Cutting a complete bipartite graph of 2 and 5 sites into fragments: lower bounds in the extended Hubbard model

The seven sites have one orbital each, and the 10 bonds are 2–3, 1–3, 1–4, 1–5, 1–6, 1–7, 2–4, 2–5, 2–6 and 2–7. The Hamiltonian is H = −t Σ hᵢⱼ + U Σ nᵢ↑nᵢ↓ + V Σ (nᵢ − 1)(nⱼ − 1), where hᵢⱼ = Σσ (c†ᵢσ cⱼσ + h.c.) hops along a bond. Here t = 1, U = 2 and V = 1 on the bonds, so energies are in units of t.

We bound E₀, the lowest energy of this finite lattice model with seven electrons, using interacting pieces of at most six sites.

Bounds are rounded outwards (lower ones down, upper ones up). Gaps and percentages come from the printed numbers.

From above, the best determinant found, with Sᶻ = 3/2, gives −5.300 and a Lanczos vector of spin 3/2 over 1225 determinants gives E₀ ≤ −5.360, with a hopping energy of −6.18. For a lower bound, put xᵢ = nᵢ − 1 and qᵢ = xᵢ²/2. Since Σxᵢ = 0, the on-site terms equal 2Σqᵢ. If H is cut into pieces, E₀ is at least the sum of their lowest eigenvalues, each taken over all electron numbers N and spins S (Anderson's bound).

Start with the squares. Each term is shared equally among those of the 10 pieces that contain it. Like pieces share a row.

piece | how many | N, S | energy ≥
−0.25(h₁₃ + h₁₄ + h₂₃ + h₂₄) + 0.2(q₁ + q₂) + 0.5(q₃ + q₄) + 0.25(x₁x₃ + x₁x₄ + x₂x₃ + x₂x₄) | 10 | 4, 0 | −1.005

So E₀ ≥ −10×1.005 = −10.050.

The next table tunes the shares, then adds a free-electron piece that spans the whole graph (its minimum is −Σ|one-electron levels|), and then lets overlapping pieces trade terms Sᵢ·Sⱼ, xᵢxⱼ and longer hops that cancel in the sum.

pieces | how many | sites in each | equal | tuned | free piece | trades | gap/hopping energy | seconds
bonds | 10 | 2 | −21.56 | −21.56 | −9.25 | −9.25 | 63% | 0.09
stars (a site and its neighbours) | 7 | 3–6 | −11.16 | −8.10 | −7.30 | −7.30 | 31% | 4.0
connected triples | 25 | 3 | −13.95 | −13.53 | −8.68 | −8.68 | 54% | 0.3
squares | 10 | 4 | −10.05 | −10.05 | −8.48 | −8.48 | 50% | 0.3
connected sets of four | 30 | 4 | −10.88 | −10.04 | −8.24 | −8.12 | 45% | 0.8
fused squares (joined in pairs where they share two or more sites) | 5 | 6 | −7.20 | −7.20 | −7.20 | −7.20 | 30% | 1.7

For the fused squares, the three steps remove 0%, 0% and 0% of the equal shares' gap.

Here is a whole certificate on the fused squares, with the shares from the column “tuned” rounded. Copies are images under the symmetries of H. A piece's slack is its mean in the symmetry-averaged trial state less its bound.

piece | copies | N, S | energy ≥ | slack
−0.25(h₁₃ + h₁₄ + h₁₅ + h₁₆ + h₂₃ + h₂₄ + h₂₅ + h₂₆) + 0.4(q₁ + q₂) + 0.5(q₃ + q₄ + q₅ + q₆) + 0.25(x₁x₃ + x₁x₄ + x₁x₅ + x₁x₆ + x₂x₃ + x₂x₄ + x₂x₅ + x₂x₆) | 5 | 4, 0 or 8, 0 | −1.440 | 0.368

So E₀ ≥ −5×1.440 = −7.200. The best entry in the table of all the cuts gives −7.20 ≤ E₀ ≤ −5.360.